Proving the ground-state spin of a seven-site cluster with 10 bonds as a hopping varies

The seven sites have one orbital each, and the 10 bonds are 1–2–…–7, 1–6, 2–5, 2–7 and 3–5. The Hamiltonian is H = −t Σ hᵢⱼ + U Σ nᵢ↑nᵢ↓, where hᵢⱼ = Σσ (c†ᵢσ cⱼσ + h.c.) hops along a bond. Here t = 1 and U = 12, so energies are in units of t.

Let H(λ) be this Hamiltonian with the hopping on 1–6 and 6–7 multiplied by λ. E(S) is the finite model's lowest energy with nine electrons and total spin S. Which spin is lowest at each point of 0.2 ≤ λ ≤ 2?

Lower bounds are rounded down (after a tiny safety margin that can shift even round values), intervals where the spin is proved are rounded inwards, and those that contain a crossing outwards. Percentages come from the printed intervals.

Values on a grid prove nothing in between, but each E is a minimum of functions linear in λ, and so is concave. It therefore lies above the chord through any two lower bounds, between their points, and below the straight line ⟨H(λ)⟩ of any one trial state, whose slope is that state's hopping energy on the scaled bonds per unit λ. The lower bounds below come from verified Cholesky factorizations (the numbers of multiplets are 490 for S = 1/2 and 224 for S = 3/2; 1.1 s in all), and the lines from the lowest state at each point, rounded upwards.

λ | E(1/2) ≥ | line above E(1/2) | E(3/2) ≥ | line above E(3/2) | other spins ≥
0.2 | 19.5682 | 19.5752 − 0.0347λ | 19.7620 | 19.8562 − 0.4706λ | 20.1365
0.56 | 19.4922 | 19.7261 − 0.4175λ | 19.4987 | 20.0218 − 0.9338λ | 19.9846
0.6 | 19.4743 | 19.7606 − 0.4768λ | 19.4606 | 20.0412 − 0.9674λ | 19.9544
0.8 | 19.2740 | 20.2231 − 1.1862λ | 19.2528 | 20.1355 − 1.1032λ | 19.7781
1 | 19.0279 | 20.297 − 1.269λ | 19.0219 | 20.2221 − 1.2001λ | 19.5721
1.1 | 18.8994 | 20.3294 − 1.2999λ | 18.8999 | 20.2625 − 1.2385λ | 19.4616
1.2 | 18.7680 | 20.3599 − 1.3264λ | 18.7744 | 20.301 − 1.2721λ | 19.3472
1.5 | 18.2649 | 21.0768 − 1.8745λ | 18.3733 | 21.2704 − 1.9313λ | 18.9871
2 | 17.2739 | 21.424 − 2.075λ | 17.3615 | 21.5739 − 2.1061λ | 18.3513

The lines above E(1/2) from λ = 1.5 and 2 meet at λ ≈ 1.73167, at a height of 17.8308. The nearest rival chord, under E(3/2), is at 17.9045 there and clears both ends too, so S = 1/2 on that whole interval. Between λ = 0.56 and 0.6, the chord under E(3/2) minus the line 19.7261 − 0.4175λ above E(1/2) goes from 0.0064 to −0.0150, which gives S = 1/2 from 0.56 up to 0.5719. Between λ = 1 and 1.1, the chord under E(1/2) minus the line 20.2221 − 1.2001λ above E(3/2) goes from 0.0059 to −0.00259, which gives S = 3/2 from 1 up to 1.069. The points were chosen one at a time, each near the middle of a long stretch that was still open. Using every interval's chords and the lines from its two ends, they decide this much:

point added | proved | share of the range left open
0.2 and 2 | S = 1/2 on (0.2, 0.34) and (1.89, 2) | 86%
1 | S = 1/2 on (0.2, 0.41) and (1.79, 2); S = 3/2 on (0.99, 1.01) | 76%
1.5 | S = 1/2 on (0.2, 0.41) and (1.32, 2); S = 3/2 on (0.99, 1.01) | 49%
0.8 | S = 1/2 on (0.2, 0.43) and (1.32, 2); S = 3/2 on (0.77, 1.01) | 36%
0.6 | S = 1/2 on (0.2, 0.54) and (1.32, 2); S = 3/2 on (0.59, 1.01) | 20%
1.2 | S = 1/2 on (0.2, 0.549) and (1.131, 2); S = 3/2 on (0.582, 1.059) | 5.8%
1.1 | S = 1/2 on (0.2, 0.549) and (1.096, 2); S = 3/2 on (0.582, 1.083) | 2.6%
0.56 | S = 1/2 on (0.2, 0.5719) and (1.0952, 2); S = 3/2 on (0.5738, 1.0838) | 0.74%

The doublet and the quartet cross somewhere in 0.5719 ≤ λ ≤ 0.5738. At λ = 0.56 their lines' slopes are −0.4175 and −0.9338, so raising λ favours the quartet. The quartet and the doublet cross somewhere in 1.0838 ≤ λ ≤ 1.0952. At λ = 1.1 their lines' slopes are −1.2385 and −1.2999, so raising λ favours the doublet.